Slowest relaxation of collisions that conserve two charges

N particles react by
A + C ⇌ 2B, k = 1 forward, 2 back
A + E ⇌ B + D, k = 2 forward, 8 back
A + F ⇌ B + E, k = 2 forward, 4 back
A + F ⇌ C + D, k = 1 forward, 4 back
B + E ⇌ C + D, k = 1 forward, 2 back
B + F ⇌ C + E, k = 1 forward, 1 back
D + F ⇌ 2E, k = 4 forward, 2 back
at rates k·nn′/N, or k·n(n − 1)/N for like reactants. Bound the master equation's least nonzero decay rate Δ, over all compositions, as N → ∞.

All bounds are rounded outwards (lower ones down, upper ones up). The percentage width comes from the printed bounds.

Write dp/dt = −Hp/N. Detailed balance holds at A:B:C:D:E:F = 2:1:1:1:2:2, so H is similar to a sum of positive terms hᵢⱼ, one for each pair of particles. It conserves n(B) + 2n(C) − 2n(D) − n(E) and n(B) + 2n(C) − n(D) + n(F). Two particles: H = [[1,−4], [−1,4]] on AC,BB; H = [[2,−8], [−2,8]] on AE,BD; H = [[3,−4,−4], [−2,5,−2], [−1,−1,6]] on AF,BE,CD; H = [[1,−1], [−1,1]] on BF,CE; H = [[4,−4], [−4,4]] on DF,EE; and H = 0 on any other pair. So a pair term has norm 10.

Upper bounds. The fractions obey a′ = −ac − 2ae − 3af + 2b² + 8bd + 4be + 4cd, b′ = 2ac + 2ae + 2af − 4b² − 8bd − 5be − bf + 2cd + ce, c′ = −ac + af + 2b² + be + bf − 6cd − ce, d′ = 2ae + af − 8bd + be − 6cd − 4df + 2e², e′ = −2ae + 2af + 8bd − 5be + bf + 2cd − ce + 8df − 4e², f′ = −3af + 4be − bf + 4cd + ce − 4df + 2e². Near an equilibrium, linear observables are eigenfunctions up to an error of order 1/√N, so each nonzero eigenvalue x of the linearized dynamics is at least Δ. Among the species present, its matrix is minus the Jacobian. For absent species it is instead minus the rate matrix of one such particle in that background, which counts as lost when a reaction leaves two of them. A search for equilibria with low x gave these examples. By composition A:B:C:D:E:F,
1:0:0:0:0:0 has [[0,0,0,0,0,0], [0,0,0,0,0,0], [0,0,1,0,0,0], [0,0,0,0,0,0], [0,0,0,0,2,0], [0,0,0,0,0,3]], x³(x − 1)(x − 2)(x − 3) = 0, so Δ ≤ 1.
0:0:1:0:0:0 has [[1,0,0,0,0,0], [0,0,0,0,0,0], [0,0,0,0,0,0], [0,0,0,6,0,0], [0,0,0,0,1,0], [0,0,0,0,0,0]], x³(x − 1)²(x − 6) = 0, so Δ ≤ 1.
0:0:0:0:0:1 has [[3,0,0,0,0,0], [0,1,0,0,0,0], [0,0,0,0,0,0], [0,0,0,4,0,0], [0,0,0,0,0,0], [0,0,0,0,0,0]], x³(x − 1)(x − 3)(x − 4) = 0, so Δ ≤ 1.
12:0:0:1:0:0 has [[0,0,0,0,0,0], [0,8,0,0,−24,0], [0,0,18,0,0,−12], [0,0,0,0,0,0], [0,−8,0,0,24,0], [0,0,−4,0,0,40]]/13, x³(13x − 16)(13x − 32)(13x − 42) = 0, so Δ ≤ 16/13.
0:0:1:0:0:1 has [[4,0,0,−4,0,0], [0,1,0,0,−1,0], [0,0,0,0,0,0], [−1,0,0,10,0,0], [0,−1,0,0,1,0], [0,0,0,0,0,0]]/2, x³(x − 1)(x² − 7x + 9) = 0, so Δ ≤ 1.
0:0:0:1:12:72 has [[240,−56,−4,0,0,0], [−168,140,−14,0,0,0], [−72,−84,18,0,0,0], [0,0,0,288,−48,4], [0,0,0,−576,96,−8], [0,0,0,288,−48,4]]/85, x³(85x − 388)(7225x² − 33830x + 29568) = 0, so Δ ≤ 1.163.

Lower bounds. H² sums products of pair terms that coincide (≥ 0), share one particle (T) or are disjoint (R ≥ 0). If T + tR ≥ κH for n particles and some fixed t, averaging over the n-subsets of N particles gives T + tR(n − 3)/(N − 3) ≥ κH(N − 2)/(n − 2). For large N the left side is at most H², so Δ ≥ κ/(n − 2). For n = 3, κ is the least generalized eigenvalue away from the zero mode. On the classes of connected states on which H acts, leaving out repeated spectra:
AAC,ABB: H = [[2,−4], [−2,4]], T = [[2,−4], [−2,4]], κ = 1
AAE,ABD: H = [[4,−8], [−4,8]], T = [[8,−16], [−8,16]], κ = 2
AAF,ABE,ACD,BBD: H = [[6,−4,−4,0], [−4,7,−2,−16], [−2,−1,7,−4], [0,−2,−1,20]], T = [[18,−20,−16,80], [−20,44,18,−264], [−8,9,16,−72], [10,−33,−18,256]], 41κ³ − 703κ² + 2170κ − 1742 = 0, κ = 1.336
ABC,BBB: H = [[1,−12], [−1,12]], T = [[8,−96], [−8,96]], κ = 8
ABF,ACE,BBE,BCD: H = [[4,−1,−8,−4], [−1,4,−4,−8], [−2,−1,14,−2], [−1,−2,−2,14]], T = [[14,10,−76,−20], [10,10,−28,−52], [−19,−7,130,−26], [−5,−13,−26,98]], 57κ³ − 907κ² + 3416κ + 672 = 0, κ = −0.1873
ACF,BBF,BCE,CCD: H = [[4,−4,−4,−8], [−1,6,−1,0], [−2,−2,6,−4], [−1,0,−1,12]], T = [[10,−12,0,−56], [−3,18,−6,12], [0,−12,13,−28], [−7,6,−7,72]], 4κ³ − 42κ² + 121κ − 96 = 0, κ = 1.328
ADF,AEE,BDE,CDD: H = [[7,−4,−4,−8], [−4,8,−8,0], [−2,−4,13,−4], [−1,0,−1,12]], T = [[28,−12,−12,−80], [−12,40,−72,64], [−6,−36,98,−56], [−10,8,−14,72]], (κ − 2)(13κ² − 183κ + 614) = 0, κ = 2
AEF,BDF,BEE,CDE: H = [[5,−8,−8,−4], [−2,13,−4,−1], [−2,−4,14,−2], [−1,−1,−2,7]], T = [[20,−28,−56,4], [−7,88,−58,−2], [−14,−58,130,−16], [1,−2,−16,14]], 135κ³ − 2221κ² + 9854κ − 10788 = 0, κ = 1.642
AFF,BEF,CDF,CEE: H = [[6,−4,−4,0], [−4,6,−2,−2], [−2,−1,10,−4], [0,−1,−4,6]], T = [[18,−16,−28,24], [−16,19,6,−12], [−14,3,52,−30], [12,−6,−30,18]], 9κ³ − 78κ² + 128κ + 51 = 0, κ = −0.3297
DDF,DEE: H = [[8,−4], [−8,4]], T = [[32,−16], [−32,16]], κ = 4
That proves nothing.
For n = 4, t = 1, κ is the least generalized eigenvalue away from the zero mode. On the worst classes of connected states on which H acts, leaving out repeated spectra:
AABF,AACE,ABBE,ABCD,BBBD: H = [[7,−1,−8,−4,0], [−1,7,−4,−8,0], [−4,−2,16,−2,−24], [−2,−4,−2,15,−12], [0,0,−2,−1,36]], T + R = [[46,20,−116,−36,240], [20,38,−48,−84,192], [−58,−24,238,8,−984], [−18,−42,8,154,−504], [10,8,−82,−42,1056]], 147κ⁴ − 7618κ³ + 115030κ² − 605831κ + 728506 = 0, κ = 1.681
ABCF,ACCE,BBBF,BBCE,BCCD: H = [[5,−2,−12,−8,−8], [−1,6,0,−4,−8], [−1,0,15,−1,0], [−2,−2,−3,15,−4], [−1,−2,0,−2,20]], T + R = [[35,14,−156,−68,−96], [7,28,24,−40,−104], [−13,4,174,−20,12], [−17,−20,−60,168,−80], [−12,−26,18,−40,268]], 198κ⁴ − 7425κ³ + 95900κ² − 471935κ + 574184 = 0, κ = 1.770
AFFF,BEFF,CDFF,CEEF: H = [[9,−4,−4,0], [−6,7,−2,−2], [−3,−1,14,−4], [0,−2,−8,6]], T + R = [[54,−32,−56,24], [−48,40,12,−14], [−42,6,136,−46], [36,−14,−92,36]], 11κ³ − 188κ² + 794κ − 532 = 0, κ = 0.8225
So Δ ≥ 0.411.

Lower bounds on Δ as n grows. Knabe's version uses only the n-particle gap ε and the pair term's norm, and the other columns are κ/(n − 2):
n | largest matrix | gap ε of H ≥ | Knabe (ε − 10)/(n − 2) | t = 0 | t = 1 | t = 100 | seconds
3 | 4 | 3 | none | fails (≈ −0.33) | fails (≈ −0.33) | fails (≈ −0.33) | 0.05
4 | 8 | 4 | none | 0.411 | 0.411 | 0.411 | 0.2
5 | 10 | 5 | none | 0.682 | 0.682 | 0.682 | 0.3
7 | 20 | 7 | none | 0.886 | 0.886 | 0.886 | 0.7
10 | 47 | 10 | none | 0.977 | 0.977 | 0.977 | 2

So 0.977 ≤ Δ ≤ 1, a width of 2.3% of the upper bound. A worst state (uncertified) at n = 10, t = 100 has mean composition 2:6:2:≈0:10:80%, against 0:0:0:0:0:100% for the nearest tied best equilibrium above.